Frustrating spins 1 on an 8-site fragment of the triangular lattice

All 8 sites have spin s = 1. H = Σ J Sᵢ·Sⱼ over 13 bonds:
J = 1 on 1–2, 1–4, 2–5, 3–5, 4–5, 5–6, 5–7, 6–8, 7–8
J = x on 2–3, 2–4, 3–6, 6–7
As x rises from 0, bound the first point x* at which the ground state's total spin changes.

Bounds are rounded outwards (lower ones down, upper ones up), and the intercepts and slopes of the states' lines are rounded up. Percentages come from the printed bounds.

Write H = A + xB. For x ≤ 0, Lieb–Mattis applies to the sublattices {1,5,8} and {2,3,4,6,7}, of spins 3×1 = 3 and 5×1 = 5, so S = 2. Let E be the lowest energy with S = 2, and F that of the other 8 sectors. Certified diagonalization (<0.1 s) gives, at x = 0:
S | multiplets | energy ≥ | slope ⟨B⟩ ≤
0 | 91 | −9.690 | −0.394
1 | 232 | −10.569 | 1.374
2 | 280 | −11.603 | 3.774
3 | 238 | −10.041 | 3.767
4 | 154 | −8.076 | 3.790
5 | 76 | −5.434 | 3.878
The 3 sectors left out have energy ≥ −2.372.

Split B into solvable pieces, with S(…) summing spins:
  S₂·S(3,4) ≥ −1×(2 + 1) = −3; likewise S₆·S(3,7)
So B ≥ −2×3 = −6. By Weyl, F ≥ −10.569 − 6x while E's state at x = 0 gives E ≤ −11.602 + 3.774x, so x* ≥ 1.033/9.774 ≥ 0.105.

E and F are concave, so they lie above their chords and below their states' lines ⟨A⟩ + x⟨B⟩. The spin holds while one of E's lines is under F's chords, and has changed once one of F's lines is under E's chords. A coarse scan first finds the spin changed at x = 0.5, so start there.
x = 0.5: E ≥ −9.817 with line −11.359 + 3.087x, and F ≥ −10.149 (S = 1) with line −10.317 + 0.338x.
  −11.602 + 3.774x minus F's chord is −1.033 at 0 and 0.434 at 0.5, so x* ≥ 0.5×1.033/1.467 ≥ 0.352.
  −10.317 + 0.338x minus E's chord is 1.286 at 0 and −0.331 at 0.5, so x* ≤ 0.5×1.286/1.617 ≤ 0.398.
x = 0.37: E ≥ −10.247 with line −11.53 + 3.47x, and F ≥ −10.21 (S = 1) with line −10.429 + 0.594x.
  [0, 0.37] is safe: at worst, at 0.37, −10.246 < −10.210.
  −11.53 + 3.47x minus F's chord is −0.0361 at 0.37 and 0.354 at 0.5, so x* ≥ 0.37 + 0.13×0.0361/0.3901 ≥ 0.3820.
  −10.429 + 0.594x minus E's chord is 0.03778 at 0.37 and −0.315 at 0.5, so x* ≤ 0.37 + 0.13×0.03778/0.35278 ≤ 0.3840.
x = 0.385: E ≥ −10.1948 with line −11.5192 + 3.4404x, and F ≥ −10.2011 (S = 1) with line −10.4187 + 0.5655x.
  −11.5192 + 3.4404x minus F's chord is −0.036252 at 0.37 and 0.006454 at 0.385, so x* ≥ 0.37 + 0.015×0.036252/0.042706 ≥ 0.3827.
  −10.4187 + 0.5655x minus E's chord is 0.037535 at 0.37 and −0.0061825 at 0.385, so x* ≤ 0.37 + 0.015×0.037535/0.0437175 ≤ 0.3829.

So 0.3827 ≤ x* ≤ 0.3829. The width is 0.052% of the lower end, and Weyl's bound reached 27% of that end. To first order in x, S = 1 would cross at (−10.569 + 11.603)/(3.774 − 1.374) ≈ 0.431. Classical spins start to cant near 0.347. Further diagonalization finds a ground state with S = 1 at x = 0.384 and 0.5; S = 0 at x = 1; S = 1 at x = 1.5 and 2; S = 2 at x = 3, 5 and 10.